Choosing moments to bound the energy of a square pyramid in the Hubbard model

The five sites have one orbital each, and the eight bonds are 1–2–3–4–5, 1–4, 1–5, 2–5 and 3–5. The Hamiltonian is H = −t Σ hᵢⱼ + U Σ nᵢ↑nᵢ↓, where hᵢⱼ = Σσ (c†ᵢσ cⱼσ + h.c.) hops along a bond. Here t = 1 and U = 2, so energies are in units of t.

E₀ is the lowest energy of this finite lattice model with four electrons. Which of 10 families of constraints raise a lower bound on it most cheaply?

Bounds are rounded outwards (lower ones down, upper ones up). Unless stated otherwise, gaps and percentages come from the printed numbers, and those marked ≤ are rounded up.

The one-electron levels are −3.236, 0 (twice), 1.236 and 2, so four free electrons leave an open shell, with two in the two orbitals at 0, at a total of −6.47. With the interaction, the best determinant found, which breaks spin symmetry with |n↑ − n↓| up to 0.57, gives E₀ ≤ −5.416570, and a numerical eigenvector of spin 0 over 100 determinants gives E₀ ≤ −5.547337. Their difference, 0.130767, serves as the correlation energy.

A ground state makes the matrix ⟨A†B⟩ positive semidefinite for A, B in any list of operators, and has ⟨A†(Σnᵢ − 4)⟩ = 0, so the least ⟨H⟩ under these conditions is a lower bound. The first list has 1, cᵢσ, nᵢ, nᵢ↑nᵢ↓, cᵢ↑cᵢ↓, the spins Sᵢ and their adjoints. Averaging over spin rotations and the eight permutations of the sites that preserve H leaves 23 unknown moments, and the bound is −6.472137, which up to rounding is no better than dropping the interaction. No state has the optimal moments found. They make site 1 empty, single and double with probabilities p₀ = 0.138, p₁ = 0.862 and p₂ = 0.000, for which Cauchy–Schwarz limits √(⟨h₁₂⟩² + ⟨h₁₄⟩² + ⟨h₁₅⟩²) to √(8p₁)(√p₀ + √p₂) = 0.98, yet they have √(0.724² + 0.724² + 0.894²) = 1.36.

At site 1 the equations of motion are
  [c₁↑, H] = −c₂↑ − c₄↑ − c₅↑ + 2n₁↓c₁↑,
  [n₁↓c₁↑, H] = 2n₁↓c₁↑ − (n₁↓c₂↑ − S⁻₁c₂↓ + c†₂↓c₁↑c₁↓) − (n₁↓c₄↑ − S⁻₁c₄↓ + c†₄↓c₁↑c₁↓) − (n₁↓c₅↑ − S⁻₁c₅↓ + c†₅↓c₁↑c₁↓).
They suggest some of these 10 candidates, each taken together with adjoints, spin-rotated images and i ↔ j:
- Hubbard operators: nᵢ↓cᵢ↑ on the 5 sites
- singlet pairs: cᵢ↑cⱼ↓ − cᵢ↓cⱼ↑ on the 8 bonds
- triplet pairs: cᵢ↑cⱼ↑ on the 8 bonds
- spin-dressed electrons: Sᶻᵢcⱼ↑ + S⁻ᵢcⱼ↓ on the 8 bonds
- pair-dressed holes: c†ⱼ↓cᵢ↑cᵢ↓ on the 8 bonds
- spin-3/2 operators: S⁺ᵢcⱼ↓ on the 8 bonds
- spin twists: Sᵢ×Sⱼ on the 8 bonds
- distant spin dressings: Sᶻᵢcₖ↑ + S⁻ᵢcₖ↓ on the 2 pairs i, k two bonds apart
- distant pairs: cᵢσ cₖσ′ on the 2 pairs i, k two bonds apart
- three-site operators: the spin-½ parts of c†cc, one factor per site, on the 10 connected triples

Each round tries every candidate left. The table gives the share of the remaining gap that it closes, and in brackets the moments that it adds. Of those that close at least 2% and a third of the round's largest share, the best per added moment is kept. A row ends when its family is kept. We stop after six rounds. Figures for sets whose bounds aren't printed use unrounded values.

candidate | round 1 | round 2 | round 3 | round 4 | round 5 | round 6
Hubbard operators | 60% (7)
singlet pairs | 15% (13) | 1% (10) | 0% (10) | 0% (10) | 65% (2)
triplet pairs | 0% (6) | 0% (6) | 0% (6) | 0% (6) | 21% (2) | 1% (2)
spin-dressed electrons | 0% (30) | 84% (29) | 73% (31)
pair-dressed holes | 30% (27) | 6% (31) | 8% (35) | 50% (35)
spin-3/2 operators | 0% (29) | 0% (25) | 0% (21) | 5% (0) | 6% (0) | 7% (0)
spin twists | 0% (6) | 0% (6) | 0% (6) | 0% (6) | 0% (6) | 0% (6)
distant spin dressings | 0% (5) | 80% (5)
distant pairs | 0% (4) | 0% (3) | 0% (3) | 0% (3) | 0% (1) | 0% (4)
three-site operators | 0% (103) | 39% (124) | 65% (127) | >99.9% (115) | >99.9% (80) | 99.9% (78)

round | added | moments | largest block | seconds for the kept set | E₀ ≥ | gap/correlation energy
1 | Hubbard operators | 30 | 4 | 0.04 | −5.917328 | 283%
2 | distant spin dressings | 35 | 5 | 0.04 | −5.622635 | 58%
3 | spin-dressed electrons | 66 | 9 | 0.06 | −5.567387 | 15%
4 | pair-dressed holes | 101 | 13 | 0.08 | −5.557319 | 7.6%
5 | singlet pairs | 103 | 13 | 0.08 | −5.550854 | 2.7%
6 | three-site operators | 181 | 28 | 0.4 | −5.547341 | ≤0.01%

The spin-dressed electrons work together with the Hubbard operators: they raise the bound by under 0.001 in round 1, but by 0.310 in round 2. Once the distant spin dressings are in, the gain from spin-dressed electrons falls from 0.310 to 0.055248.

Here are some uncertified moments of the optima found, beside the symmetry-averaged trial state's. Spin correlations are left out where the energy needn't fix them yet.

moment | round 1 | round 2 | round 6 | trial state
⟨n₁⟩ | 0.844 | 0.848 | 0.854 | 0.854
⟨n₅⟩ | 0.623 | 0.606 | 0.584 | 0.584
⟨n₁↑n₁↓⟩ | 0.044 | 0.070 | 0.078 | 0.078
⟨n₅↑n₅↓⟩ | 0.059 | 0.059 | 0.063 | 0.063
⟨h₁₂⟩ | 0.703 | 0.682 | 0.680 | 0.680
⟨h₁₅⟩ | 0.893 | 0.892 | 0.893 | 0.893
⟨S₁·S₂⟩ | – | – | −0.276 | −0.276
⟨S₁·S₅⟩ | – | – | −0.086 | −0.086

The mean occupations per one-electron orbital, each rounded on its own, are:

level | round 1 | round 2 | round 6 | trial state
−3.236 | 1.990 | 1.980 | 1.965 | 1.965
0.000 | 0.984 | 0.978 | 1.000 | 1.000
1.236 | 0.041 | 0.028 | 0.007 | 0.007
2.000 | 0.001 | 0.037 | 0.028 | 0.028

With the multipliers checked in interval arithmetic, the families kept give −5.547341 ≤ E₀ ≤ −5.547337. For other values of U, here is the bracket with the first list and Hubbard operators, and the share of it that one more family closes.

U | −8 | −2 | 1 | 4 | 8 | 16
E₀ ≤ | −18.376 | −8.882 | −5.961 | −4.927 | −4.184 | −3.526
E₀ ≥ | −18.937 | −9.236 | −6.173 | −5.519 | −4.981 | −4.404
singlet pairs | 0% | 0% | 0% | 4% | 5% | 1%
triplet pairs | 0% | 0% | 0% | 0% | 0% | 0%
spin-dressed electrons | 13% | 9% | 85% | 78% | 72% | 64%
pair-dressed holes | 14% | 10% | 6% | 6% | 6% | 5%
spin-3/2 operators | 0% | 0% | 0% | 0% | 0% | 0%
spin twists | 0% | 0% | 0% | 0% | 0% | 0%
distant spin dressings | 20% | 52% | 86% | 79% | 78% | 76%
distant pairs | 0% | 0% | 0% | 0% | 0% | 0%
three-site operators | 19% | 57% | 40% | 37% | 33% | 26%